Josephson array at offset charge 1/2 on the stacked honeycomb lattice: moment bootstrap

On the infinite stacked honeycomb lattice (honeycomb layers directly above one another), each site has a phase θ and an integer charge n = −i∂/∂θ. A site has 3 in-plane bonds and 2 interlayer bonds. With ν = n − 1/2 and θ_ij = θ_i − θ_j,
H = ½ Σ ν_i² − 0.02 Σ_in-plane cos θ_ij − 0.06 Σ_interlayer cos θ_ij.
Bound the ground-state energy per site, e.

Bounds and proved ranges are rounded outwards (lower ends down, upper ends up). Gaps come from the rounded bounds.

A first lower bound is an uncertainty relation. Let C + iS = 0.02 Σ_in-plane exp i(θ − θ_j) + 0.06 Σ_interlayer exp i(θ − θ_j) around a site, so that C² + S² ≤ 0.0324. For A = ν − i(0.9)S, A†A ≥ 0 reads ν² ≥ 0.9C − 0.81S². A site's energy is at least ½ν² − ½C ≥ 0.405C² − 0.05C − 0.013122, so e ≥ −0.015. Using instead ν² ≥ 1/4 and C ≤ 0.18 gives 0.035.

Trial states give the upper bounds 0.1004 from a mean-field product with ⟨n⟩ = 0.50 and |⟨exp iθ⟩| = 0.55; 0.0988 from a product of clusters of 4 sites.

The bootstrap works with the moments of a large periodic lattice's ground state, which stays a ground state when averaged over the space group, complex conjugation, the global phase and (θ, ν) → (−θ, −ν). Let 1 be a neighbour of site 0 across an in-plane bond and 2 be a neighbour across an interlayer bond, with a prime for another such neighbour, and average over the choices. Products are Weyl-ordered. Then
e = ½⟨ν²⟩ − 0.03⟨cos(θ₀ − θ₁)⟩ − 0.06⟨cos(θ₀ − θ₂)⟩.
Minimizing this under constraints that the ground state obeys gives a lower bound. For any operators O, the matrix ⟨O†O′⟩ is positive (positivity), and ⟨[H, O]⟩ = 0 (stationarity). As no O can lower the energy, the matrix G(O, O′) = ½⟨O†[H, O′] + O′†[H, O]⟩ is positive too (stability). For example,
⟨[H, ν₀ exp i(θ₀ − θ₁)]⟩ = −0.01 − 0.02⟨cos(θ₁ − θ₁′)⟩ − 0.06⟨cos(θ₁ − θ₂)⟩ − ⟨ν₀ν₁ cos(θ₀ − θ₁)⟩ + ⟨ν₀² cos(θ₀ − θ₁)⟩ + 0.01⟨cos(2θ₀ − 2θ₁)⟩ + 0.02⟨cos(2θ₀ − θ₁ − θ₁′)⟩ + 0.06⟨cos(2θ₀ − θ₁ − θ₂)⟩ = 0
⟨[H, ν₀ exp i(θ₀ − θ₂)]⟩ = −0.03 − 0.03⟨cos(θ₁ − θ₂)⟩ − 0.03⟨cos(θ₂ − θ₂′)⟩ − ⟨ν₀ν₂ cos(θ₀ − θ₂)⟩ + ⟨ν₀² cos(θ₀ − θ₂)⟩ + 0.03⟨cos(2θ₀ − 2θ₂)⟩ + 0.03⟨cos(2θ₀ − θ₁ − θ₂)⟩ + 0.03⟨cos(2θ₀ − θ₂ − θ₂′)⟩ = 0
G(ν, ν) = 0.03⟨cos(θ₀ − θ₁)⟩ + 0.06⟨cos(θ₀ − θ₂)⟩
G(exp(iθ), exp(iθ)) = 1/2
G(ν exp(iθ), ν exp(iθ)) = 1/8 + (3/2)⟨ν²⟩ + 0.03⟨cos(θ₀ − θ₁)⟩ + 0.06⟨cos(θ₀ − θ₂)⟩
G(exp(iθ), ν exp(iθ)) = 1/4 + ⟨ν²⟩

The first rung is positivity for the operators 1, ν₀, and ν_j and exp ±iθ_0j for the 5 neighbours j of site 0. Later rungs add stationarity and stability, which grow with the moments in use, and these groups of operators (not counting any that the first rung has):
phases (20 operators): exp iθ within two steps
far (54 operators): ν and exp iθ_ij on bonds with an end within one step
two-step (48 operators): exp iθ_ik for two-step paths ijk that contain site 0
doubles (70 operators): exp 2iθ_ij on bonds at site 0, and exp ±i(θ_ji + θ_jk) for paths ijk that contain site 0
kicks (32 operators): exp iθ_i times 1, ν_i, ν_j or exp iθ_ij on the same bonds
currents (20 operators): ν_i exp ±iθ_ij there
integers: ⟨O†N(N − 1)O′⟩ is positive for phase factors O, as N = n₀ or n₀ + n_j is a whole number
Each dual certificate is checked in interval arithmetic. Its residual is controlled by a priori bounds from ⟨ν²⟩ ≤ 0.44, which holds because e is at most the energy of n = 0.

Each row keeps the earlier constraints. Where there was a choice, the first column shows the gap that each candidate would leave, and the best was taken. Gaps to 0.0988 are relative to the best trial state's gain over the state n = 0, which is 1/8 − 0.0988 = 0.0262.
gap if added | added | moments | largest matrix | e ≥ | gap | seconds (other candidates excluded)
– | first rung | 16 | 17 | −0.0096 | 414% | 0.01
phases 414%, far 410%, two-step 397%, doubles 397%, kicks 387%, currents 387%, integers 112%, stationarity 414%, stability 414% | integers | 81 | 17 | 0.0695 | 112% | 0.03
phases 112%, far 105%, two-step 96%, doubles 87%, kicks 42%, currents 47%, stationarity 112%, stability 112% | kicks | 101 | 32 | 0.0879 | 42% | 0.06
phases 31%, far 42%, two-step 41%, doubles 42%, currents 37%, stationarity 40%, stability 41% | phases | 127 | 46 | 0.0906 | 31% | 0.09
far 31%, two-step 31%, doubles 31%, currents 26%, stationarity 31%, stability 31% | currents | 130 | 46 | 0.0921 | 26% | 0.1
far 26%, two-step 25%, doubles 26%, stationarity 26%, stability 26% | two-step | 344 | 85 | 0.0922 | 25% | 0.4
far 25%, doubles 25%, stationarity 25%, stability 25% | doubles | 580 | 155 | 0.0923 | 25% | 1
far 24%, stationarity 25%, stability 25% | far | 794 | 209 | 0.0924 | 24% | 3
stationarity 23%, stability 23% | stationarity | 794 | 209 | 0.0927 | 23% | 3
– | stability | 1104 | 209 | 0.0928 | 23% | 8
The last rung has 85 stationarity equations. Its gap is 385% without integers, 26% without currents, 24% without far, 24% without two-step, 24% without doubles and still 23% without any one of stationarity, stability, kicks or phases.

Some optimal moments of the first and last rungs follow. They are uncertified, and quantities at an optimum use their unrounded values. Extremizing a moment on the last rung, with the energy held below the best trial state's, proves a range for it. A dash marks a first-rung moment that isn't in e, or a range that wasn't calculated.
moment | first rung | last rung | proved range
⟨ν²⟩ | 0.018 | 0.254 | 0.250 to 0.271
⟨cos(θ₀ − θ₁)⟩ | 0.19 | 0.34 | 0.07 to 0.40
⟨cos(θ₀ − θ₂)⟩ | 0.21 | 0.40 | 0.26 to 0.44
⟨ν₀ν₁⟩ | – | −0.019 | –
⟨cos(2θ₀ − 2θ₁)⟩ | – | −0.014 | –
At the last optimum, G(exp(iθ), ν exp(iθ))² ≤ G(exp(iθ), exp(iθ)) G(ν exp(iθ), ν exp(iθ)) reads 0.504² ≤ 0.500 × 0.540. In all, 0.0928 ≤ e ≤ 0.0988.

With integers, kicks, phases, currents and two-step added, at other Josephson couplings:
factor | e ≥ | trial state's e | ⟨ν²⟩
1/4 | 0.1171 | 0.1189 | 0.2499 to 0.2556
1/2 | 0.1091 | 0.1125 | 0.249 to 0.264
2 | 0.055 | 0.068 | 0.249 to 0.333
4 | −0.032 | −0.006 | 0.25 to 0.45